Glauber dynamics of a lattice gas on the anisotropic triangular lattice

Every site of the anisotropic triangular lattice (each site has 4 slanted bonds and 2 horizontal bonds) has a particle (●) or none (○). A configuration's weight has a factor 2 per slanted bond with both ends occupied, 1/2 per horizontal bond with both ends occupied and 3/2 per particle. At rate 1 each site is redrawn given the rest. Bound the generator's least nonzero decay rate Δ, for all large periodic systems whose sides are multiples of 6 cells.

All bounds and ranges are rounded outwards (lower limits down, upper ones up). The percentage width comes from the printed bounds.

Dobrushin's bound. A one-site difference between two coupled copies heals at rate 1. It spreads to a neighbour no faster than its influence, the total variation by which it changes that neighbour's law. So Δ ≥ 1 − Σ influence. Throughout, outside neighbours are treated as independent, even if shared or adjacent, which only adds cases. A site's law, as one neighbour (the partner) changes, with one row for each value of its odds:
other neighbours | odds ●:○ without the partner | P(●) if the partner is ●, ○ | influence
slanted bond:
slanted ●●●, horizontal ●● | 3:1 | 6/7, 3/4 | 3/28
slanted ●●●, horizontal ●○ | 6:1 | 12/13, 6/7 | 6/91
slanted ●●●, horizontal ○○ | 12:1 | 24/25, 12/13 | 12/325
slanted ●●○, horizontal ●● | 3:2 | 3/4, 3/5 | 3/20
slanted ●○○, horizontal ●● | 3:4 | 3/5, 3/7 | 6/35
slanted ○○○, horizontal ●● | 3:8 | 3/7, 3/11 | 12/77
horizontal bond:
slanted ●●●●, horizontal ● | 12:1 | 6/7, 12/13 | 6/91
slanted ●●●●, horizontal ○ | 24:1 | 12/13, 24/25 | 12/325
slanted ●●●○, horizontal ● | 6:1 | 3/4, 6/7 | 3/28
slanted ●●○○, horizontal ● | 3:1 | 3/5, 3/4 | 3/20
slanted ●○○○, horizontal ● | 3:2 | 3/7, 3/5 | 6/35
slanted ○○○○, horizontal ● | 3:4 | 3/11, 3/7 | 12/77
Here 1 − (4·6/35 + 2·6/35) is −1/35, so it fails.

Pairs. Minus the generator is a sum H of projectors hₓ = 1 − (conditional average over site x), which commute unless adjacent, so H² ≥ H + Σ{h,h′} over bonds. Also {h,h′} ≥ −c(h + h′), with c the two sites' maximal correlation given the rest. The largest distinct values:
bond | their odds without each other | joint weights | c²
slanted | 3:4, 3:4 | [[9,6], [6,8]] | 36²/(15·14·15·14) = 36/1225
horizontal | 3:2, 3:2 | [[9,12], [12,8]] | 72²/(21·20·21·20) = 36/1225
So the largest c on each bond equals the largest influence, and this gains nothing on Dobrushin.

The coefficient of h may depend on the other sites, which h leaves alone. An exact check shows {h,h′} + ah + a′h′ ≥ 0 with these a, listed by the site's odds without its partner, for partner ●, ○:
slanted bond: 3:1 → 0.175, 0.02; 6:1 → 0.154, −0.005; 12:1 → 0.055, 0.008; 3:2 → 0.209, 0.069; 3:4 → 0.238, 0.115; 3:8 → 0.287, 0.173
horizontal bond: 12:1 → 0.057, 0.172; 24:1 → 0.026, 0.296; 6:1 → 0.083, 0.236; 3:1 → 0.1, 0.271; 3:2 → 0.09, 0.269; 3:4 → 0.06, 0.262
Over its bonds, a site's a add up, for example, to 0.02 + 3·0.209 + 2·0.083 = 0.813 amid slanted ●●●○, horizontal ●●; 2·0.069 + 2·0.238 + 2·0.1 = 0.814 amid slanted ●●○○, horizontal ●●; 2·0.02 + 2·0.209 + 0.083 + 0.271 = 0.812 amid slanted ●●○○, horizontal ●○; 2·0.175 − 2·0.005 + 2·0.236 = 0.812 amid slanted ●●○○, horizontal ○○; 3·0.115 + 0.287 + 2·0.09 = 0.812 amid slanted ●○○○, horizontal ●●; 3·0.069 + 0.238 + 0.1 + 0.269 = 0.814 amid slanted ●○○○, horizontal ●○; 3·0.02 + 0.209 + 2·0.271 = 0.811 amid slanted ●○○○, horizontal ○○. The largest possible sum is 0.814, so Δ ≥ 0.186.

Clusters. A semidefinite program shares the products in H² among the bonds and the connected sets of k sites, so that each set's Σb{h,h′} + Σah is ≥ 0 for every boundary. Then Δ ≥ 1 − Σa, summed over the sets that contain a site.
k | shapes | boundary cases | Δ ≥ (each a constant) | Δ ≥ (each a depends on the neighbours) | unknowns in the latter | seconds
2 | 2 | 42 | fails (≈ −0.029) | 0.189 | 24 | 0.03
3 | 4 | 507 | 0.489 | 0.583 | 166 | 1
Without the positive products of non-neighbours, k = 3 gives 0.583.

Upper bound. Δ ≤ ⟨H²⟩/⟨H⟩ for any test function. Take Σεₓuₓ, with u = 1, 0 on ●, ○ and ε having phases in multiples of π/3 whose differences have mean cosine 1/2 on slanted bonds and −1/2 on horizontal bonds (averaging over the pattern's symmetric images gives every such bond that mean). With dₓ = hₓuₓ, the ratio is 1 + 2Σ_bonds Re(ε*ε′)⟨dd′⟩/Σ_sites |ε|²⟨d²⟩. Each average lies between its extremes over all boundary conditions of a surrounding patch:
patch | ⟨d²⟩ | ⟨dd′⟩ slanted | ⟨dd′⟩ horizontal | Δ ≤
10 sites (0.03 s) | 0.114 to 0.193 | −0.0239 to −0.0113 | 0.0096 to 0.0235 | 0.834
14 sites (0.05 s) | 0.125 to 0.181 | −0.0225 to −0.0125 | 0.0101 to 0.0187 | 0.807
20 sites (1 s) | 0.141 to 0.161 | −0.0202 to −0.0143 | 0.012 to 0.0174 | 0.748
Per cell, the last is 1 + (−2·0.0143 − 0.012)/(0.161). So 0.583 ≤ Δ ≤ 0.748, a width of 22% of the upper bound.